Building Bazley's bound for ¹A₁, ³B₂ and ¹B₂ in Li₂H⁵⁺ (isosceles triangle with apex angle 90°, R = 0.6 bohr)

Two electrons move in the continuum around fixed nuclei: Li(1) and Li(2) are each a distance R from H, at an angle of 90°, where R = 0.6. In atomic units Ĥ = h₁ + h₂ + 1/r₁₂, with h = −∇²/2 − 3/r_Li(1) − 1/r_H − 3/r_Li(2). Energies omit the nuclear repulsion, 2·3/0.6 + 9/0.8485 ≈ 20.607. The point group is C2v, with Li(1) at (0, 0.42, −0.06), H at (0, 0, 0.36) and Li(2) at (0, −0.42, −0.06). In each of the sectors ¹A₁ (totally symmetric), ³B₂ (transforming like y) and ¹B₂, the levels are E₀ ≤ E₁ ≤ …, with each multiplet counted once. Which configurations carry the lower bound on E₀?

Bounds are rounded outwards (lower ones down, upper ones up). Gaps and percentages come from the printed numbers.

The states of h below −1.15 are counted by the eigenvalues above 1 of its Birman–Schwinger kernel. Expanding that in 1950 Sturmians, with a bound on the rest, shows that eigenvalue number 31 is at most 0.963, so there are only 30: 13×a₁ + 7×b₂ + 7×b₁ + 3×a₂. Gaussian orbitals |i⟩ approximate those, and 3×a₁ + 2×b₂ + a₂ + b₁ more, marked °, allow for correlation. Bounds on their residuals prove h ≥ Σ eᵢ|i⟩⟨i| − 1.15(1 − P), where P projects on all 37. These are the main ones used below, with their radius about the centre of charge, their mean inverse distance from each kind of centre (which shows where they sit) and their e:

orbital | √⟨r²⟩ | ⟨1/r_Li(1)⟩ | ⟨1/r_H⟩ | e
1a₁ | 0.555 | 2.27 | 1.98 | −10.737
1b₂ | 0.714 | 2.28 | 1.45 | −7.664
2a₁ | 0.958 | 1.22 | 1.62 | −5.073
3a₁ | 1.5 | 0.92 | 0.90 | −3.871
4a₁ | 1.4 | 1.00 | 0.92 | −3.071
2b₂ | 1.8 | 0.83 | 0.72 | −2.969
3b₂ | 1.6 | 0.80 | 0.78 | −2.795
7a₁ | 2.8 | 0.50 | 0.49 | −1.984
8a₁ | 2.9 | 0.52 | 0.49 | −1.676
4b₂ | 3.3 | 0.45 | 0.42 | −1.615
13a₁ | 4.6 | 0.31 | 0.31 | −1.203
14a₁° | 1.5 | 2.04 | 1.44 | −0.636
9b₂° | 1.6 | 1.99 | 1.20 | −0.374
16a₁° | 1.9 | 1.63 | 1.26 | 0.164

Without repulsion a configuration has its bare energy, the sum of its e. A state with an electron outside P is only known to lie above −10.737 − 1.15 = −11.887, a ceiling on every bound from these orbitals. Bazley's projection restores part of the repulsion: by Cauchy–Schwarz, 1/r₁₂ is at least the operator that is (Q r₁₂ Q)⁻¹ on a set Q of configurations and 0 elsewhere, so that replacement lowers every level. A bound is set either by an eigenvalue of the matrix inside Q or by something left outside. Q starts from the lowest configuration. Each later step adds the lowest one outside if that holds the bound down, and otherwise the one that gains most at that step. The first few give a certificate: with their bare energies D on a diagonal and a rounded matrix M ≥ Q r₁₂ Q, completing squares in D + M⁻¹ − x leaves as many negative ones as there are eigenvalues below x. That is done with the exact M⁻¹ and shown rounded, without terms under 0.0005, and rounding M and x can leave it a little below the table's row for the same configurations. The conclusions use each table's last row, and not these short certificates.

¹A₁ has 16·17/2 (a₁⊗a₁) + 9·10/2 (b₂⊗b₂) + 8·9/2 (b₁⊗b₁) + 4·5/2 (a₂⊗a₂) = 227 configurations. From above, 256 correlated Gaussians give −19.7384, which leaves 1.7356 to recover from bare (1a₁)².

added to Q | its bare energy | bound set by | E₀ ≥ | recovered
(1a₁)² | −10.737 − 10.737 = −21.474 | Q's matrix | −20.078 | 80.4%
(1b₂)² | −7.664 − 7.664 = −15.328 | Q's matrix | −20.019 | 83.8%
1a₁ 3a₁ | −10.737 − 3.871 = −14.608 | Q's matrix | −19.983 | 85.9%
1a₁ 16a₁° | −10.737 + 0.164 = −10.573 | Q's matrix | −19.964 | 87.0%
1a₁ 7a₁ | −10.737 − 1.984 = −12.721 | Q's matrix | −19.948 | 87.9%
1a₁ 13a₁ | −10.737 − 1.203 = −11.940 | Q's matrix | −19.931 | 88.9%
1b₂ 9b₂° | −7.664 − 0.374 = −8.038 | Q's matrix | −19.925 | 89.2%
all 227 |  | Q's matrix | −19.837 | 94.3%

For the first three, with x = −19.985:

rows of M | rows of M⁻¹, to four decimals | diagonal of D + M⁻¹ − x
0.717  −0.181  −0.178 | 1.5090  0.2859  0.1696 | 0.0200
−0.181  0.903  0.088 | 0.2859  1.1683  −0.0362 | 5.8253
−0.178  0.088  1.435 | 0.1696  −0.0362  0.7201 | 6.0971

The quadratic form is about 6.097(v₃ + 0.028v₁ − 0.006v₂)² + 5.825(v₂ + 0.049v₁)² + 0.0011v₁². Outside Q nothing is below 1a₁ 2a₁ at −15.810, so E₀ ≥ −19.985, against the table's −19.983.

³B₂ has 16·9 (a₁⊗b₂) + 8·4 (b₁⊗a₂) = 176 configurations. From above, 256 correlated Gaussians give −17.2788, which leaves 1.1222 to recover from bare 1a₁ 1b₂.

added to Q | its bare energy | bound set by | E₀ ≥ | recovered
1a₁ 1b₂ | −10.737 − 7.664 = −18.401 | Q's matrix | −17.405 | 88.8%
1b₂ 3a₁ | −7.664 − 3.871 = −11.535 | Q's matrix | −17.387 | 90.4%
1b₂ 4a₁ | −7.664 − 3.071 = −10.735 | Q's matrix | −17.379 | 91.1%
1b₂ 14a₁° | −7.664 − 0.636 = −8.300 | Q's matrix | −17.371 | 91.8%
1a₁ 2b₂ | −10.737 − 2.969 = −13.706 | Q's matrix | −17.364 | 92.4%
1a₁ 9b₂° | −10.737 − 0.374 = −11.111 | Q's matrix | −17.355 | 93.2%
1b₂ 8a₁ | −7.664 − 1.676 = −9.340 | Q's matrix | −17.349 | 93.7%
all 176 |  | Q's matrix | −17.304 | 97.8%

For the first three, with x = −17.38:

rows of M | rows of M⁻¹, to four decimals | diagonal of D + M⁻¹ − x
1.004  −0.173  −0.118 | 1.0249  0.1141  0.0789 | 0.0039
−0.173  1.539  0.022 | 0.1141  0.6626  −0.0007 | 6.5076
−0.118  0.022  1.502 | 0.0789  −0.0007  0.6720 | 7.3170

The quadratic form is about 7.317(v₃ + 0.011v₁)² + 6.508(v₂ + 0.018v₁)² + 0.0011v₁². Outside Q nothing is below 1a₁ 2b₂ at −13.706, so E₀ ≥ −17.38, against the table's −17.379.

¹B₂ has 16·9 (a₁⊗b₂) + 8·4 (b₁⊗a₂) = 176 configurations. From above, 256 correlated Gaussians give −16.4205, which leaves 1.9805 to recover from bare 1a₁ 1b₂.

added to Q | its bare energy | bound set by | E₀ ≥ | recovered
1a₁ 1b₂ | −10.737 − 7.664 = −18.401 | Q's matrix | −16.844 | 78.6%
1a₁ 2b₂ | −10.737 − 2.969 = −13.706 | Q's matrix | −16.809 | 80.4%
1a₁ 9b₂° | −10.737 − 0.374 = −11.111 | Q's matrix | −16.776 | 82.0%
1a₁ 4b₂ | −10.737 − 1.615 = −12.352 | Q's matrix | −16.754 | 83.2%
1b₂ 14a₁° | −7.664 − 0.636 = −8.300 | Q's matrix | −16.738 | 84.0%
1b₂ 4a₁ | −7.664 − 3.071 = −10.735 | Q's matrix | −16.717 | 85.0%
1b₂ 8a₁ | −7.664 − 1.676 = −9.340 | Q's matrix | −16.699 | 85.9%
all 176 |  | Q's matrix | −16.586 | 91.6%

For the first three, with x = −16.779:

rows of M | rows of M⁻¹, to four decimals | diagonal of D + M⁻¹ − x
0.643  −0.170  −0.118 | 1.6363  0.1836  0.1773 | 0.0143
−0.170  1.734  −0.227 | 0.1836  0.6106  0.1210 | 3.6836
−0.118  −0.227  1.324 | 0.1773  0.1210  0.7918 | 6.4598

The quadratic form is about 6.460(v₃ + 0.027v₁ + 0.019v₂)² + 3.681(v₂ + 0.049v₁)² + 0.0006v₁². Outside Q nothing is below 1a₁ 3b₂ at −13.532, so E₀ ≥ −16.779, against the table's −16.776.

Taking out of the full Q every configuration with an orbital of one symmetry lowers the bounds by:

orbitals | ¹A₁ | ³B₂ | ¹B₂
a₁ | 1.637 (to bare (1a₁)²) | 1.097 (to bare 1a₁ 1b₂) | 1.815 (to bare 1a₁ 1b₂)
b₂ | 0.091 | 1.097 (to bare 1a₁ 1b₂) | 1.815 (to bare 1a₁ 1b₂)
b₁ | 0.021 | 0.005 | 0.022
a₂ | 0.002 | 0.005 | 0.022

The full bounds took 28 s. In the vector that attains each (uncertified), the slack comes from the projected repulsion and from replacing h by e. Those two parts reach from the unrounded bound up to that vector's own true energy, and so need not add up to the gap to the Gaussians' upper bound. That gap is also given relative to the ionization energy (the ion's ground energy, from a separate trial function, less this level's upper bound: −10.732 + 19.738 = 9.006 for ¹A₁, −10.732 + 17.278 = 6.546 for ³B₂, −10.732 + 16.420 = 5.688 for ¹B₂).

sector | leading weights | true − projected repulsion | ⟨h₁ + h₂⟩ − bare | gap
¹A₁ | (1a₁)² 0.992, (1b₂)² 0.0041, 1a₁ 3a₁ 0.0022 | 1.6736 − 1.5781 = 0.0955 | 0.0120 | 0.0986 (1.1%)
³B₂ | 1a₁ 1b₂ 0.997, 1a₁ 2b₂ 0.00066, 1b₂ 3a₁ 0.00055 | 1.0964 − 1.0806 = 0.0158 | 0.0106 | 0.0252 (0.38%)
¹B₂ | 1a₁ 1b₂ 0.988, 1a₁ 2b₂ 0.0056, 1a₁ 9b₂° 0.0019 | 1.9035 − 1.7403 = 0.1632 | 0.0215 | 0.1655 (2.9%)